A static Holstein distortion of the Hubbard model on the square tube at n = 1

Spin-½ electrons move on an infinite one-dimensional lattice with sites A, B, C, D, E, F, G and L in each cell. Each cell's bonds, with the far end's cell offset in brackets, are of two types:
  α (legs): A–E, B–F, C–G, D–L, E–A(1), F–B(1), G–C(1), L–D(1), with t = 1
  β (rungs): A–B, A–D, B–C, C–D, E–F, E–L, F–G, G–L, with t = 0.5
Each site has four bonds.

  H = −Σ_bonds t T_ij + Σ_sites (U/2) q_i²,

with T_ij = Σ_σ (c†_iσ c_jσ + h.c.) and q_i = n_i − 1. Here U = 4. There is n = 1 electron per site, and e is the ground-state energy per site. A static distortion adds u n_i to H on A, B, C and D, and subtracts it on E, F, G and L, at an elastic cost Ku² per site, with |u| ≤ 4. For which K does the minimum of Φ = e(u) + Ku² provably lie at u ≠ 0, and where?

Bounds on e, Φ and |u| are rounded outwards (lower ones down, upper ones up), and the limits on K down. Gaps come from the printed numbers.

Lower bounds come from Anderson's argument. In a symmetry-averaged state equivalent terms have equal means, so one cell of H − μ Σ q_i has the same mean as any cluster operator h with the same total coefficient for each type of term. That mean is at least the lowest level of h over all particle numbers. All sites are equivalent. At u ≠ 0 only the symmetries that keep the distortion count, so some types split. The coefficients are optimized on the sites A0 B0 E0 F0, and then on A0 B0 E0 F0 G0 L0 A1 B1, there with T_ij and S_i·S_j allowed on further pairs (S_i the spin at i), in 4 s a point. Sites are named by position, so B1 is site B of cell 1. Upper bounds are from matrix-product states of bond dimension up to 56. The gap between the two is given relative to the energy 0.555 that the undistorted trial state gains over uncorrelated sites, filled at random so as to minimize just the on-site terms. At u = 0 these have energy 0.

At u = 0, with sites numbered from 1 as listed, the coefficients on four sites round to
  h = −8(T_13 + T_24)/2 − 4(T_12 + T_34)/2 + 16(q_1² + q_2² + q_3² + q_4²)/4.
With 0, 1, 2, … electrons the lowest levels are about 16.00, 6.00, −2.69, −6.87, −10.003, −6.87, −2.69, 6.00, 16.00. The proved minimum gives e ≥ −10.0035/8 ≥ −1.251.

At u = 2, the coefficients on four sites, at μ = 0, round to
  h = −8(T_13 + T_24)/2 − 2 T_12 − 2 T_34 + 8(q_1² + q_2²)/2 + 8(q_3² + q_4²)/2 + 8(q_1 + q_2)/2 − 8(q_3 + q_4)/2.
The levels are about 16.00, 4.34, −5.46, −10.01, −12.873, −10.01, −5.46, 4.34, 16.00. The proved minimum gives e ≥ −12.8728/8 ≥ −1.610.

The table's other lower bounds, including all those on 8 sites, come from separate certificates that are not shown. Unless stated otherwise, what follows uses the better lower bound in each row.
u | lower bound, 4 sites | lower bound, 8 sites | upper bound | gap
0 | −1.251 | −0.825 | −0.555 | 49%
0.25 | −1.256 | −0.903 | – | –
0.5 | −1.272 | −0.908 | −0.569 | 61%
1 | −1.335 | −0.956 | −0.610 | 62%
1.5 | −1.446 | −1.061 | −0.690 | 67%
2 | −1.610 | −1.230 | −0.904 | 59%
2.5 | −1.829 | −1.465 | −1.220 | 44%
3 | −2.102 | −1.748 | −1.588 | 29%
4 | −2.784 | −2.478 | – | –

The lattice distorts if some trial state has Φ below the lower bound at u = 0:
  u = 0.5: −0.569 is too high
  u = 1: −0.610 is too high
  u = 1.5: −0.690 is too high
  u = 2: (−0.825 + 0.904)/2² proves it for K < 0.019
  u = 2.5: (−0.825 + 1.220)/2.5² proves it for K < 0.063
  u = 3: (−0.825 + 1.588)/3² proves it for K < 0.084
So u ≠ 0 for every K < 0.084. The bound from four sites would reach K < 0.037. If the trial energy at u = 0 were exact, the limit would be 0.114.

A symmetry reverses u, and e is concave in u since H is linear in it. So between grid points e lies above the chords of the lower bounds. At K = 0.068 the best trial state has Φ ≤ −1.588 + 0.068 × 3² ≤ −0.976.
range of u | slope of the chord | Φ is at least | verdict
0 to 0.25 | −0.312 | −0.899 | excluded
0.25 to 0.5 | −0.02 | −0.899 | excluded
0.5 to 1 | −0.096 | −0.894 | excluded
1 to 1.5 | −0.21 | −0.908 | excluded
1.5 to 2 | −0.338 | −0.958 | excluded
2 to 2.5 | −0.47 | −1.040 | possible
2.5 to 3 | −0.566 | −1.136 | possible
3 to 4 | −0.73 | −1.390 | possible
Solving for the crossings, and rounding outwards, leaves 2.09 ≤ |u| ≤ 4.

At K = 0.047, u = 3 gives Φ ≤ −1.165, which leaves 2.47 ≤ |u| ≤ 4. At K = 0.1, u = 3 gives Φ ≤ −0.688, which leaves every u. At K = 0.4, u = 0 gives Φ ≤ −0.555, which leaves |u| ≤ 1.01.